A moment hierarchy for spins 5/2 on a ring of 15 with third-neighbour bonds

All 15 sites have spin s = 5/2. H = Σ J Sᵢ·Sⱼ over 30 bonds:
J = 1 on the path 1–2–…–15, 1–4, 1–13, 1–15, 2–5, 2–14, 3–6, 3–15, 4–7, 5–8, 6–9, 7–10, 8–11, 9–12, 10–13, 11–14, 12–15
It has 4.7×10¹¹ states and 30 site symmetries. Enclose its ground-state energy E₀.

Bounds are rounded outwards (lower ones down, upper ones up), and μ is rounded up. Gaps and percentages come from the printed bounds.

Luttinger–Tisza. The matrix J has det(x − J) = (x + 1)⁴(x − 1)²(x − 4)(x⁴ + x³ − 9x² + x + 1)². Its lowest eigenvalue is about −3.5743 (2-fold), so J + μ ⪰ 0 for μ = 3.575. Then H + ½Σ μSᵢ² is a sum of squares, and E₀ ≥ −½Σ μ s(s+1) = −½(15×3.575×8.75) ≥ −234.61. With s² instead, unentangled states have ⟨H⟩ ≥ −167.58.

Or split H into solvable pieces and their symmetry images, and add up the minima. S(A) sums the spins on the sites A:
  0.5 S₁·S(2,4,13,15) ≥ −0.5×(5/2)×(10 + 1) = −13.75 [15 images]
Pairs in several pieces get their full J: 2×0.5 = 1 on 1–2, 1–4 (and pairs equivalent by symmetry). So E₀ ≥ −15×13.75 = −206.25. Luttinger–Tisza's optimum would make 0.5 S₁·S(2,4,13,15) ≈ −15.6, below its minimum.

From above, couple spins of sizes a and b to c (a ⊗ b → c), step by step. In a coupled state Sᵢ acts as gᵢS(A) (projection theorem), with g = 1 at first. Joining A to B adds the energy K times the product S(A)·S(B), where K = Σ J gᵢgⱼ over the bonds between them:
  Align S(1,3,5) to 15/2: g = 1/3.
  Align S(2,4) to 5: g = 1/2.
  Align S(6,8) to 5: g = 1/2.
  Align S(9,11,13,15) to 10: g = 1/4.
  Align S(10,12,14) to 15/2: g = 1/3.
  S(6,8) with S₇, 5 ⊗ 5/2 → 5/2: product (8.75 − 30 − 8.75)/2 = −15, K = 2×1×(1/2) = 1, energy −15; g scales by (30 − 15)/8.75 = 12/7 and −5/7.
  S(1,3,5) with S(2,4), 15/2 ⊗ 5 → 5/2: product (8.75 − 63.75 − 30)/2 = −42.5, K = 6×1×(1/3)×(1/2) = 1, energy −42.5; g scales by (63.75 − 42.5)/8.75 = 17/7 and −10/7.
  S(1…5) with S(6,7,8), 5/2 ⊗ 5/2 → 3: product (12 − 8.75 − 8.75)/2 = −2.75, K = 3×1×(17/21)×(6/7) + 1×(−5/7)×(−5/7) = 127/49, energy −1397/196; g scales by 1/2 and 1/2.
  S(1…8) with S(10,12,14), 3 ⊗ 15/2 → 21/2: product (120.75 − 12 − 63.75)/2 = 22.5, K = 2×1×(−5/14)×(1/3) = −5/21, energy −75/14; g scales by (12 + 22.5)/120.75 = 2/7 and 5/7.
  S(1…8,10,12,14) with S(9,11,13,15), 21/2 ⊗ 10 → 1/2: product (0.75 − 120.75 − 110)/2 = −115, K = 3×1×(17/147)×(1/4) + 3×1×(6/49)×(1/4) + 10×1×(5/21)×(1/4) = 65/84, energy −7475/84.
So E₀ ≤ −15 − 42.5 − 1397/196 − 75/14 − 7475/84 < −158.97, with S = 1/2.

Matrix-product states of spin 1/2 keeping 10, 30, 100 and 300 multiplets (29 s) certify E₀ ≤ −177.74, −182.90, −183.71 and −183.76. From below, minimize ⟨H⟩ over moments that obey ⟨O†O⟩ ≥ 0 for O in a growing span of operators, and two commutator conditions that any ground state meets. Quadratics are Sᵢ·Sⱼ, Sᵢ×Sⱼ and the symmetric traceless tensors SᵢᵃSⱼᵇ (also with i = j). Gaps are relative to the best trial energy, −183.76:
  the identity and the 15 spins, which is Luttinger–Tisza with the best μ (7 moments, <0.1 s): E₀ ≥ −234.57, gap 28%
  + quadratics on the 30 bonds (80 moments, <0.1 s): E₀ ≥ −186.81, gap 1.7%
  + quadratics on 75 pairs within distance 2 (216 moments, 0.2 s): E₀ ≥ −186.20, gap 1.3%
  + quadratics on all 105 pairs (231 moments, 0.3 s): E₀ ≥ −185.66, gap 1.0%
  + ⟨[H, Sᵢ·Sⱼ×Sₖ]⟩ = 0 (231 moments, 0.2 s): E₀ ≥ −185.65, gap 1.0%
  + ⟨[O†, [H, O]]⟩ ≥ 0 (231 moments, 1 s): E₀ ≥ −185.13, gap 0.75%
  + Sᵢ(Sⱼ·Sₖ) and Sᵢ·Sⱼ×Sₖ on connected sites (1887 moments, 9 s): E₀ ≥ −184.17, gap 0.22%
So −12.278 ≤ E₀/15 ≤ −12.250. Entanglement gains at least −167.58 + 183.76 = 16.18, and the enclosure's width, 0.41, is 2.5% of that.

The quadratics gain 48.91 in reaching −185.66. That bound falls to −189.93 (9% of the gain lost) without Sᵢ·Sⱼ, falls to −221.61 (74% of the gain lost) without Sᵢ×Sⱼ and falls to −185.70 (under 1% of the gain lost) without the tensors.

Uncertified mean ⟨Sᵢ·Sⱼ⟩ in the last relaxation (trial state in brackets):
  distance 1: −6.74 (−6.73) on 15 pairs like 1–2, −5.53 (−5.52) on 15 pairs like 1–4
  distance 2: 5.64 (5.64) on 15 pairs like 1–3, 4.08 (4.08) on 15 pairs like 1–5, 1.86 (1.86) on 15 pairs like 1–7
  distance 3: −3.03 (−3.03) on 15 pairs like 1–6, −0.65 (−0.65) on 15 pairs like 1–8
The pieces' gap of 12% arises as the trial state's unrounded correlations give 0.5 S₁·S(2,4,13,15) ≈ −12.3 against −13.75.

With ⟨H⟩ at most the trial energy, quadratics and commutators certify that in any ground state ⟨Sᵢ·Sⱼ⟩, averaged over the 15 pairs like 1–4, is in [−5.67, −5.42], out of [−8.75, 6.25]. Likewise S(S+1) ≤ 5.7, so the total spin is at most 3/2.